Using the spin of an open shell in a 2-RDM bound: 7 electrons in 6 orbitals of the radical [Cl][Al][Cl]

The radical AlCl₂ (SMILES [Cl][Al][Cl], with its heavy atoms numbered from the left). Bond lengths in Å: Al–Cl3 2.05. We keep 7 electrons in 6 delocalized ROHF/6-31G orbitals of the doublet, named by their main parts, and freeze the other 40. Filled in the mean field: 1 = σ(Al–Cl3), 2 = p(Cl1) + p(Cl3), 3 = p(Cl1) − p(Cl3). Half filled: 4 = sp(Al). Empty: 5 = p(Al), 6 = σ*(Al–Cl3).

H = Σ h_pq E_pq + ½ Σ (pq|rs)(E_pq E_rs − δ_qr E_ps), where E_pq = a_p†a_q + b_p†b_q, and a and b annihilate up and down electrons. Our bounds are for this finite model, defined by these rounded integrals, with h_pq = h_qp, (pq|rs) = (qp|rs) = (rs|pq) and all others zero. Repulsion integrals under 4 were replaced by their mean field. All energies are in millihartree.
h11 = −2906, h22 = −2096, h33 = −2082, h44 = −1719, h55 = −1647, h66 = −1736, h14 = 98, h16 = 143, h23 = 257, h25 = 51, h35 = −79, h46 = −166
(11|11) = 595, (11|22) = 312, (11|33) = 311, (11|44) = 269, (11|55) = 276, (11|66) = 372, (22|22) = 315, (22|33) = 321, (22|44) = 218, (22|55) = 238, (22|66) = 258, (33|33) = 329, (33|44) = 211, (33|55) = 229, (33|66) = 253, (44|44) = 364, (44|55) = 291, (44|66) = 272, (55|55) = 304, (55|66) = 270, (66|66) = 308
(12|12) = 28, (13|13) = 26, (14|14) = 20, (15|15) = 10, (16|16) = 59, (23|23) = 178, (24|24) = 5, (25|25) = 26, (26|26) = 8, (35|35) = 22, (36|36) = 6, (45|45) = 45, (46|46) = 32, (56|56) = 20
(11|14) = −51, (11|16) = −66, (11|23) = −142, (11|25) = −10, (11|35) = 39, (11|46) = 64, (22|14) = −17, (22|16) = −24, (22|25) = −32, (22|46) = 16, (33|14) = −20, (33|16) = −29, (33|25) = −39, (33|46) = 16, (44|14) = 24, (44|16) = 19, (44|25) = 25, (44|46) = −18, (55|14) = 14, (55|16) = 22, (55|25) = 25, (66|14) = −11, (66|16) = −7, (66|23) = −47, (66|25) = 7, (66|35) = 14, (66|46) = 17
(12|13) = −26, (12|34) = 4, (12|36) = 6, (12|45) = 11, (12|56) = 14, (13|26) = 5, (13|34) = −4, (13|36) = −6, (13|45) = −8, (13|56) = −11, (14|16) = 28, (14|23) = 27, (14|25) = 12, (14|35) = −10, (14|46) = −9, (15|24) = 4, (15|26) = 7, (15|36) = −4, (15|45) = 15, (15|56) = 10, (16|23) = 45, (16|25) = 21, (16|35) = −18, (16|46) = −12, (23|35) = −58, (23|46) = −37, (24|45) = 10, (25|46) = −4, (26|36) = −5, (26|45) = 4, (26|56) = 5, (35|46) = 9, (45|56) = 12

How cheaply can we narrow the window on the energy E of the lowest doublet, and how much comes from its spin alone? The variational 2-RDM (two-electron reduced density matrix) lower bound, or bootstrap, is a semidefinite program. Its unknowns are the one- and two-body moments (expectation values), and it minimizes ⟨H⟩ under conditions that the true state meets. The moments that it finds, the minimizer, need not be those of any state. They can be taken real, and averaged over spin rotations and the changes of orbitals' signs that leave H unchanged. For an open shell, averaging over rotations makes the program smaller but the bound weaker. We start with the sum rules ⟨N⟩ = 7, ⟨E_pq N⟩ = 7⟨E_pq⟩ and ⟨S²⟩ = ¾, and with ⟨O†O⟩ ≥ 0 for every O that removes two electrons (the P condition), adds two (Q) or moves one (G). Our plan from the start is to take the state with Sz = S in place of the average over rotations. In the first step we compare that with some cheap conditions, and then we set a target for the gap. At each later step we try further conditions, going on to larger ones, up to a limit, if none gains much. We shortlist them by their results, and from that list keep the cheapest that meets the target, or else the cheapest that gains at least half as much as the best.

For orbital 1, say, α1 = a1†a1, β1 = b1†b1, α1′ = 1 − α1, n1 = E11, m1 = 2 − n1, q1 = n1 − 1, S1 is its spin, and s1 and d1 project on single and double occupation. A configuration lists the number of electrons in each orbital. The upper bound comes from a truncated configuration-interaction (CI) trial state, here CISD (up to two electrons moved from 222100), at −9972.977. Its main configurations, with their weights rounded down, are 222100 99.0%, 212110 0.25%, 022102 0.12%, 112111 0.08%, 202120 0.08%, 121111 0.07%. We build several such states with the help of full CI, which is affordable here, and pick one with a small error. Full CI also guides the search, by showing how much is left to gain. Numbers are computed in floating point unless they are called proved. Proved bounds are rounded outwards. Unproved energies and gains can be off by 1 in their last digit, as we round them so that they add up. Working uses the printed numbers, an expectation value given without working uses the unrounded moments, and a 0 may be a small number rounded.

Step 1. P, Q and G give −9974.719, which leaves a gap of 1.742. We show a few of the moments, rounded, in units of 10⁻⁴. We mostly pick ones that differ a lot from the trial state's, or that a test below depends on.
moment | meaning | trial state | minimizer
d5 | p(Al) doubly occupied | 17 | 42
m1n5 | holes in σ(Al–Cl3) times electrons in p(Al) | 30 | 78
m3n6 | holes in orbital 3 times electrons in σ*(Al–Cl3) | 14 | 50
n5n6 | electrons in p(Al) times electrons in σ*(Al–Cl3) | 24 | 87
E61² | a pair from σ(Al–Cl3) to σ*(Al–Cl3) | −697 | −889
E42E54 | electrons from orbital 2 to sp(Al) and from sp(Al) to p(Al) | −701 | −855
E51E54 | electrons from σ(Al–Cl3) to p(Al) and from sp(Al) to p(Al) | −198 | −409
Against the trial state, the minimizer changes the terms of H that move no electrons by +2.40. Among the others, it saves most on moving a pair from σ(Al–Cl3) to σ*(Al–Cl3) (−1.14), then two electrons from σ(Al–Cl3) and sp(Al) to p(Al) (−0.63), then a pair from orbital 2 to p(Al) (−0.44).

In this step we search separately for inequalities that involve the total spin, and reserve up to two numbered tests for them, even if other kinds of test promise more. To find the other numbered tests, we scan thousands of simple inequalities and equations at the minimizer, and pick a few that it breaks, favouring short ones with a large estimated gain. For contrast, we sometimes add one that it meets.

(1) While σ*(Al–Cl3) holds one electron, the other orbitals have spin 0 or 1, to make ½ in all. Then S6·S = ½(S² + S6² − (S − S6)²) is ¾ or −¼. So S6·S ≤ ¾ s6.
⟨S6·S⟩ = ⟨¾ s6 + S1·S6 + S2·S6 + S3·S6 + S4·S6 + S5·S6⟩ = 11
⟨¾ s6 − S6·S⟩ = ¾(23) − 11 = 6.25, so it holds. The trial state gives 15.6.

Erdahl's T2 condition is ⟨O†O + OO†⟩ ≥ 0 for any sum O of products of a creator followed by two annihilators. The three-body terms cancel.
(2) This tests the amplitude for moving an electron from orbital 2 to p(Al) with the T2 operators u = b5†b4a5, v = a2†a4a5 and w = b5†b2a4, writing (u,v) for ⟨u†v + vu†⟩.
(u,u) = ⟨β4α5β5′ + β4′α5′β5⟩ = ⟨½ n5 − d5 − ⅔ S4·S5⟩ = ½(110) − 42 − ⅔(9) = 7
(v,v) = ⟨α2′α4α5 + α2α4′α5′⟩ = ⟨½ − ¼ m2 − ½ q4 − ¼ n5 + ¼ m2q4 + ¼ m2n5 + ¼ q4n5 − ⅓ S2·S4 − ⅓ S2·S5 + ⅓ S4·S5⟩ = 5000 − ¼(74) − ½(−3) − ¼(110) + ¼(−5) + ¼(119) + ¼(−15) − ⅓(−27) − ⅓(−11) + ⅓(9) ≈ 4996
(w,w) = ⟨β2α4β5′ + β2′α4′β5⟩ = ⟨½ − ¼ m2 + ½ q4 − ¼ n5 − ¼ m2q4 + ¼ m2n5 − ¼ q4n5 − ⅓ S2·S4 − ⅓ S2·S5 + ⅓ S4·S5⟩ = 5000 − ¼(74) + ½(−3) − ¼(110) − ¼(−5) + ¼(119) − ¼(−15) − ⅓(−27) − ⅓(−11) + ⅓(9) ≈ 5003
(u,v) = ⟨a4†b5†b4a2⟩ = ⟨⅙ E52 + ⅙ E52q4 + ⅓ E42E54⟩ = ⅙(469) + ⅙(−2) + ⅓(−855) ≈ −207
(u,w) = ⟨a5†b4†b2a4⟩ = ⟨⅙ E52 + ⅙ E52q4 + ⅓ E42E54⟩ = ⅙(469) + ⅙(−2) + ⅓(−855) ≈ −207
(v,w) = ⟨−a5†b5†b2a2⟩ = ⟨−½ E52²⟩ = −½(−742) = 371
For O = 20u + v + w, (O,O) = 400(7) + 4996 + 5003 + 40(−207) + 40(−207) + 2(371) = −3019, which is impossible. The trial state gives 7308. Mixing in 3019/10327 ≈ 29% of the trial state would repair it, so alone it can close at most that much of the gap.

T1 is like T2, but for products of three annihilators. Braces limit O to some orbitals. Three sets in braces give the orbitals for each of O's three factors. We can ask that a few orbitals have a positive reduced density matrix, with only the electron numbers and spins that the other orbitals can complete. Its higher moments are new unknowns, shared with any other condition on those orbitals.
A condition's cost is its number of Lagrange multipliers: one for an equation or inequality, and r(r + 1)/2 for each spin block with r rows, which makes 2034 for P, Q and G. Its least eigenvalue is that of its matrix at the current minimizer, in the moments' units, with a row for each distinct product of operators. Its gain is the rise in the bound when we add it and solve again. A density matrix has a row for each allowed state. Higher moments are chosen to make the least eigenvalue as large as possible, even where kept conditions share them.
Instead of averaging over rotations, we can take the member |ψ⟩ of the multiplet with Sz = S. Its up and down moments are then separate unknowns, the sum rules say that N↑ − 4, N↓ − 3 and S₊ = Σ a_p†b_p annihilate it, and each block has one change in Sz instead of one spin.
To search for good orbitals for a type of condition, we estimate the gains of many choices, solve with up to three of the most promising, and list the best. Other candidates may just take the orbitals of a numbered test. In all we solve with 13 conditions, and list 8.
condition | cost | least eigenvalue | gain
(2) alone | 1 | – | 0.020
(1) for every choice of orbitals | 6 | – | 0.000
(2) with any coefficients | 6 | −9.6 | 0.030
density matrices of {1,4,5}, {1,4,6}, {2,4,5} and {3,4,5} | 416 | −1.2 | 0.326
T2 on {1,4,6} | 423 | −12 | 0.084
density matrix of {1,4,5,6} | 846 | −0.56 | 0.711
T1 on {1,4,5}{1,4,6}{1,2,3,6} | 1126 | −13 | 0.392
P, Q and G for Sz = S | 5772 | – | 0.900
Taking Sz = S gains most in this table, but we put a low cap on the others' cost. Adding all of T1 instead would gain 0.878 at a cost of 2695. As planned, we take Sz = S from now on, and the gap falls to 0.842. We set a target of 0.3.

Step 2. The unit is now 10⁻⁵.
moment | meaning | trial state | minimizer
m3n5 | holes in orbital 3 times electrons in p(Al) | 348 | 579
n5n6 | electrons in p(Al) times electrons in σ*(Al–Cl3) | 241 | 570
α4 − β4 | spin density of sp(Al) | 99546 | 99400
α5 − β5 | spin density of p(Al) | 323 | 428
E61² | a pair from σ(Al–Cl3) to σ*(Al–Cl3) | −6965 | −7937

The negative eigenvalues of the whole T1 matrix, over spin orbitals, add up to −1739 in those units, with most weight on products of the orbitals 146 (6%), 156 (6%), 126 (6%) and 345 (5%). Those of T2 add up to −10202, led by 5†16 (3%), 1†15 (2%), 5†26 (2%) and 4†16 (2%).

(3) In a doublet, the spins of sp(Al) and p(Al) are correlated equally along every axis, since S4·S5 − 3 S4z S5z has spin 2, which can't couple ½ to ½.
⟨S4·S5 − 3 S4z S5z⟩ = ⟨−½ α4α5 + ½ β4α5 + ½ α4β5 − a4†b5†b4a5 − ½ β4β5⟩ = −½(491) + ½(185) + ½(194) − (−43) − ½(59) = −42.5, which is impossible.

(4) This tests the amplitude for moving two electrons from σ(Al–Cl3) and p(Al) to orbital 2 and σ*(Al–Cl3) with the T1 operators u = b1b3b5, v = b2b3b4 and w = b2b3b6.
(u,u) = ⟨β1β3β5 + β1′β3′β5′⟩ = ⟨β5 + β1′β3′ − β1′β5 − β3′β5⟩ = 347 + 73 − 154 − 186 = 80
(v,v) = ⟨β2β3β4 + β2′β3′β4′⟩ = ⟨β4 + β2′β3′ − β2′β4 − β3′β4⟩ = 257 + 43 − 173 − 60 = 67
(w,w) = ⟨β2β3β6 + β2′β3′β6′⟩ = ⟨β6 + β2′β3′ − β2′β6 − β3′β6⟩ = 281 + 43 − 84 − 64 = 176
(u,v) = ⟨b1†b5†b4b2⟩ = −93
(u,w) = ⟨b2†b6†b5b1⟩ = −145
(v,w) = ⟨b6†b4 − b6†b4β2′ − b6†b4β3′⟩ = 146 − 30 − 8 = 108
For O = 2u + v + w, (O,O) = 4(80) + 67 + 176 + 4(−93) + 4(−145) + 2(108) = −173, which is impossible. The trial state gives 198. So alone it can close at most 173/371 ≈ 47% of the gap.

T2′ extends T2 by letting each of its two squares add its own single annihilators, on any of the same orbitals, to O. Spin-resolved P, Q and G count only the part of O|ψ⟩ whose spin equals its Sz = M ≥ 0. With O′ = [S₊, O] and O″ = [S₊, O′], its squared norm is ⟨O†O⟩ − ⟨O′†O′⟩/(2M + 2) + ⟨O″†O″⟩/(2(2M + 2)(2M + 3)). The quadrupole sum rules say that all two-body operators of spin 2 have zero expectation in a doublet.
We solve with 15 conditions, and list 11.
condition | cost | least eigenvalue | gain
(4) alone | 1 | – | 0.026
T2 on {1,2} | 116 | 80 | 0.000
quadrupole sum rules | 120 | – | 0.068
density matrix of {1,4,6} | 218 | – | 0.068
T1 on {4}{1,2}{4,5,6} | 230 | −25 | 0.016
T2′ on {5}†{1}{1,4,6} | 246 | −14 | 0.002
T1 on {3}{1,2}{4,5,6} | 384 | −29 | 0.031
spin-resolved P | 786 | −9.8 | 0.003
spin-resolved Q | 786 | −62 | 0.048
T2 on {1,4,6}†{4}{2,3,5} | 846 | −33 | 0.024
spin-resolved G | 3294 | −81 | 0.151
We keep spin-resolved G, and the gap falls to 0.691.

Step 3.
moment | meaning | trial state | minimizer
n5n6 | electrons in p(Al) times electrons in σ*(Al–Cl3) | 241 | 524
α4 − β4 | spin density of sp(Al) | 99546 | 99433
α5 − β5 | spin density of p(Al) | 323 | 403
S3·S4 | spin correlation of orbital 3 and sp(Al) | −13 | −67
E61² | a pair from σ(Al–Cl3) to σ*(Al–Cl3) | −6965 | −7666

The negative eigenvalues of T1 add up to −1239, led by 156 (7%), 146 (7%), 126 (6%) and 356 (6%). Those of T2 add up to −7079, led by 5†16 (4%), 1†15 (2%), 4†16 (2%) and 1†36 (2%).

(5) In a doublet, the spins of σ(Al–Cl3) and σ*(Al–Cl3) are correlated equally along every axis, since S1·S6 − 3 S1z S6z has spin 2, which can't couple ½ to ½.
⟨S1·S6 − 3 S1z S6z⟩ = ⟨½ α1′α6 − ½ β1′α6 − ½ α1′β6 − a1†b6†b1a6 + ½ β1′β6⟩ = ½(250) − ½(235) − ½(160) − 63 + ½(257) = −7, which is impossible.

A triangle inequality says that the probabilities of an occupation pattern on three spin orbitals and of its opposite have a nonnegative sum.
We solve with 18 conditions, and list 11.
condition | cost | least eigenvalue | gain
T2 on {1,2} | 116 | 85 | 0.000
quadrupole sum rules | 120 | – | 0.046
density matrix of {1,4,6} | 218 | – | 0.051
T1 on {1}{2,3}{1,4,6} | 230 | −33 | 0.033
T1 on {1,4,5,6} | 620 | −52 | 0.034
spin-resolved Q | 786 | −18 | 0.032
spin-resolved P | 786 | −5.8 | 0.002
T2 on {1,3,5}†{3}{4,5,6} | 846 | −7.2 | 0.001
all triangle inequalities | 880 | −2.2 | 0.000
T2 on {2,3,4,5}†{6}{1,4,5,6} | 1796 | −41 | 0.030
T1 on {1,6}{1,4,6}{2,3,4,5,6} | 1916 | −42 | 0.140
We keep T1 on {1,6}{1,4,6}{2,3,4,5,6}, and the gap falls to 0.551.

Step 4.
moment | meaning | trial state | minimizer
m1n6 | holes in σ(Al–Cl3) times electrons in σ*(Al–Cl3) | 764 | 867
n5n6 | electrons in p(Al) times electrons in σ*(Al–Cl3) | 241 | 492
α4 − β4 | spin density of sp(Al) | 99546 | 99467
α5 − β5 | spin density of p(Al) | 323 | 378
E61² | a pair from σ(Al–Cl3) to σ*(Al–Cl3) | −6965 | −7446
Against the trial state, the minimizer changes the terms of H that move no electrons by +1.06. Among the others, it saves most on moving a pair from σ(Al–Cl3) to σ*(Al–Cl3) (−0.28), then a pair from orbital 3 to p(Al) (−0.19), then a pair from orbital 2 to p(Al) (−0.19).

The negative eigenvalues of T1 add up to −648, led by 146 (9%), 255 (9%), 355 (7%) and 256 (6%). Those of T2 add up to −4636, led by 5†16 (3%), 2†35 (2%), 1†25 (2%) and 3†25 (2%).

(6) In a doublet, the spins of σ(Al–Cl3) and p(Al) are correlated equally along every axis, since 3 S1z S5z − S1·S5 has spin 2, which can't couple ½ to ½.
⟨3 S1z S5z − S1·S5⟩ = ⟨−½ α1′α5 + ½ β1′α5 + ½ α1′β5 + a1†b5†b1a5 − ½ β1′β5⟩ = −½(70) + ½(167) + ½(63) + (−31) − ½(122) = −12, which is impossible.

(7) This tests the amplitude for moving two electrons from σ(Al–Cl3) and sp(Al) to orbital 2 and p(Al) with the T1 operators u = b1b4b6, v = b2b4b5 and w = b2b5b6.
(u,u) = ⟨β1β4β6 + β1′β4′β6′⟩ = ⟨β1′ − β1′β4 − β1′β6 + β4β6⟩ = 375 − 101 − 250 + 7 = 31
(v,v) = ⟨β2β4β5 + β2′β4′β5′⟩ = ⟨β2′ − β2′β4 − β2′β5 + β4β5⟩ = 297 − 136 − 171 + 41 = 31
(w,w) = ⟨β2β5β6 + β2′β5′β6′⟩ = ⟨β2′ − β2′β5 − β2′β6 + β5β6⟩ = 297 − 171 − 63 + 76 = 139
(u,v) = ⟨b1†b6†b5b2⟩ = −23
(u,w) = ⟨b2†b5†b4b1⟩ = −80
(v,w) = ⟨b6†b4β2′ − b6†b4β5⟩ = 31 − 30 = 1
For O = 2u + v + w, (O,O) = 4(31) + 31 + 139 + 4(−23) + 4(−80) + 2(1) = −116, which is impossible. The trial state gives 4.3.

We solve with 16 conditions, and list 12.
condition | cost | least eigenvalue | gain
(7) alone | 1 | – | 0.026
quadrupole sum rules | 120 | – | 0.035
density matrix of {1,4,6} | 218 | – | 0.031
spin-resolved P | 786 | −3.1 | 0.002
spin-resolved Q | 786 | −15 | 0.020
T2′ on {1,4,6} | 1896 | −34 | 0.015
T1 on {4,5,6}{4,5,6}{1,2,3,5} | 2002 | −21 | 0.046
T1 on {1,2,3,4,5} | 2660 | −43 | 0.053
T2 on {1,2,4,5}†{4,6}{1,2,4,6} | 5112 | −12 | 0.008
all of T1 | 8610 | −55 | 0.264
T2′ on {1,4,5,6} | 9912 | −37 | 0.092
T2′ on {1,2,4,6}†{1,2,4}{4,5,6} | 13266 | −31 | 0.052
We keep all of T1, and the gap falls to 0.287.

That meets the target. All three spin-resolved conditions and the quadrupole sum rules, in place of our additions, would leave 0.589. Leaving out each addition in turn would lose 0.010, 0.000 and 0.264. So spin-resolved G, the costliest that the target can spare, could now be dropped, which would save 3294 and leave a gap of 0.297. For comparison, P, Q and G for Sz = S would leave 0.297 with all of T1 at a cost of 8610, or 0.195 with all of T2′ at a cost of 109632.

For the conditions that we kept, the Lagrange multipliers write H as a constant plus terms with nonnegative expectation values (a sum-of-squares certificate, too long to print). Rounding them and the trial state, checking in exact arithmetic and rounding the result outwards proves −9973.264 ≤ E ≤ −9972.976.
Evaluating the certificate in the trial state shows where the remaining gap is, rounded so as to add up: 0.002 in P, 0.070 in Q, 0.007 in G, 0.123 in spin-resolved G, 0.002 in T1 on {1,6}{1,4,6}{2,3,4,5,6} and 0.083 in all of T1. Full CI gives −9973.170, so 0.193 of the gap is the trial state's own error.